Hydrogen in a spherical cavity with a screening cloud: Temple and Lehmann bounds

In atomic units, H = −½∇² − 1/r + 0.3 − 0.004r² acts in the 3D continuum region r < 5, with ψ = 0 at r = 5. The terms after the first two are the potential of a uniform cloud of charge −1 that fills the ball. Enclose E, the second level with ℓ = 2. Levels are counted within that sector.

Bounds, including intermediate ones, are rounded outwards (lower ones down, upper ones up). Gaps and percentages come from the printed numbers.

If E < ρ ≤ E₃, the third level, then (H − E)(H − ρ) ≥ 0. That gives Temple's E ≥ ⟨H⟩ − variance/(ρ − ⟨H⟩) whenever ⟨H⟩ < ρ. The terms 0.3 − 0.004r² are at least 0.2. Removing the wall at r = 5 lowers every level, to the Coulomb level n = 2 + 3 = 5, so E₃ ≥ −1²/(2·5²) + 0.2 = 0.1800. A share 0.14 of the kinetic energy holds −1/r above its level n = 3, −(1/18)/0.14. The other 0.86 sees the empty cavity, whose third level exceeds 3.037, so E₃ ≥ 0.86·3.037 − (1/18)/0.14 + 0.2 ≥ 2.414. The tangent 1/r ≤ (9/8)/r² + 2/9 turns the empty cavity's Bessel order 5/2 into 2. That function's third positive zero exceeds 11.619, so E₃ ≥ 11.619²/50 − 2/9 + 0.2 ≥ 2.677. Rounding down, take ρ = 2.6.

Put r = 5x and write the radial function as r² f(x). On 0 < x < 1,
  Hf = [−x f″ − 6f′ − (10 − 15x + 5x³)f]/(50x).
The measure is x⁶ dx, and f needs f(1) = 0. The first three basis functions are
  f₁ = 1 − x,  Hf₁ = −(2/25)/x + 1/2 − (3/10)x − (1/10)x² + (1/10)x³
  f₂ = x − x²,  Hf₂ = −(3/25)/x + 2/25 + ½x − (3/10)x² − (1/10)x³ + (1/10)x⁴
  f₃ = x² − x³,  Hf₃ = −7/25 + (7/25)x + ½x² − (3/10)x³ − (1/10)x⁴ + (1/10)x⁵
i, j | ⟨fᵢ, fⱼ⟩ | ⟨fᵢ, Hfⱼ⟩ | ⟨Hfᵢ, Hfⱼ⟩
1, 1 | 1/252 | 46/17325 | 1210051/450450000
1, 2 | 1/360 | 563/277200 | 263677/100100000
2, 2 | 1/495 | 1009/600600 | 638123/225225000
1, 3 | 1/495 | 103/64350 | 116663/45045000
2, 3 | 1/660 | 12643/9009000 | 353887/120120000
3, 3 | 1/858 | 251/204750 | 650197/204204000

The 2×2 secular equation 300300ε² − 746220ε + 335147 = 0 has roots 0.58851 and 1.8965 (rounded up), so E ≤ 1.8965. Lehmann's vector, which maximizes the Temple bound, is near
  f = 2f₁ − f₂ = 2 − 3x + x²,
  Hf = −(1/25)/x + 23/25 − (11/10)x + (1/10)x² + (3/10)x³ − (1/10)x⁴,
with ⟨H⟩ = 1505/2444 ≈ 0.61579 and variance 0.06933. Subtracting 0.06933/1.984 ≈ 0.03494 gives E ≥ 0.5808.
The 3×3 secular equation ε³ − 6.07297ε² + 9.22127ε − 3.52627 ≈ 0 has roots 0.58818, 1.5073 and 3.9776 (rounded up), so E ≤ 1.5073. Lehmann's vector is near
  f = 23f₁ − 57f₂ + 32f₃ = 23 − 80x + 89x² − 32x³,
  Hf = 5/x − 101/50 − (661/25)x + (154/5)x² − (8/5)x³ − (89/10)x⁴ + (16/5)x⁵,
with ⟨H⟩ = 44147/29200 ≈ 1.51188 and variance 0.03165. Subtracting 0.03165/1.088 ≈ 0.02909 gives E ≥ 1.4827.

More polynomials close the gap, which is given relative to Δ = E₃ − E ≈ 1.33:
functions | Ritz upper | Temple with Ritz's vector | Lehmann lower | gap/Δ | seconds
2 | 1.9 | −2.2 | 0.5 | 1.1 | 0.002
3 | 1.508 | 1.456 | 1.485 | 0.017 | 0.003
4 | 1.508 | 1.451 | 1.486 | 0.017 | 0.005
5 | 1.50269 | 1.50154 | 1.50241 | 2.1e-4 | 0.006
7 | 1.5026626 | 1.5026572 | 1.5026611 | 1.1e-6 | 0.01
9 | 1.5026624666 | 1.5026624601 | 1.5026624648 | 1.4e-9 | 0.02

The lower bound that each floor gives, with three functions (the last is min Hψ/ψ for a polynomial with two nodes):
floor | ρ | Lehmann
free atom | 0.18 | no bound
shared kinetic energy | 2.414 | 1.4801
inverse-square tangent | 2.677 | 1.4871
local energy | 2.83 | 1.4900
At ρ = 2.6, raising the lower bound from 1.485 to 1.5026624648 closes 77% of the 3-function gap.

Local-energy bounds on the lowest level at four values of ℓ:
ℓ | lower | upper
0 | −0.2074 | −0.2073
1 | 0.2762 | 0.2763
2 | 0.5881 | 0.5882
3 | 0.9224 | 0.9225
So E lies above the lowest levels of ℓ = 0, 1, 2 and 3.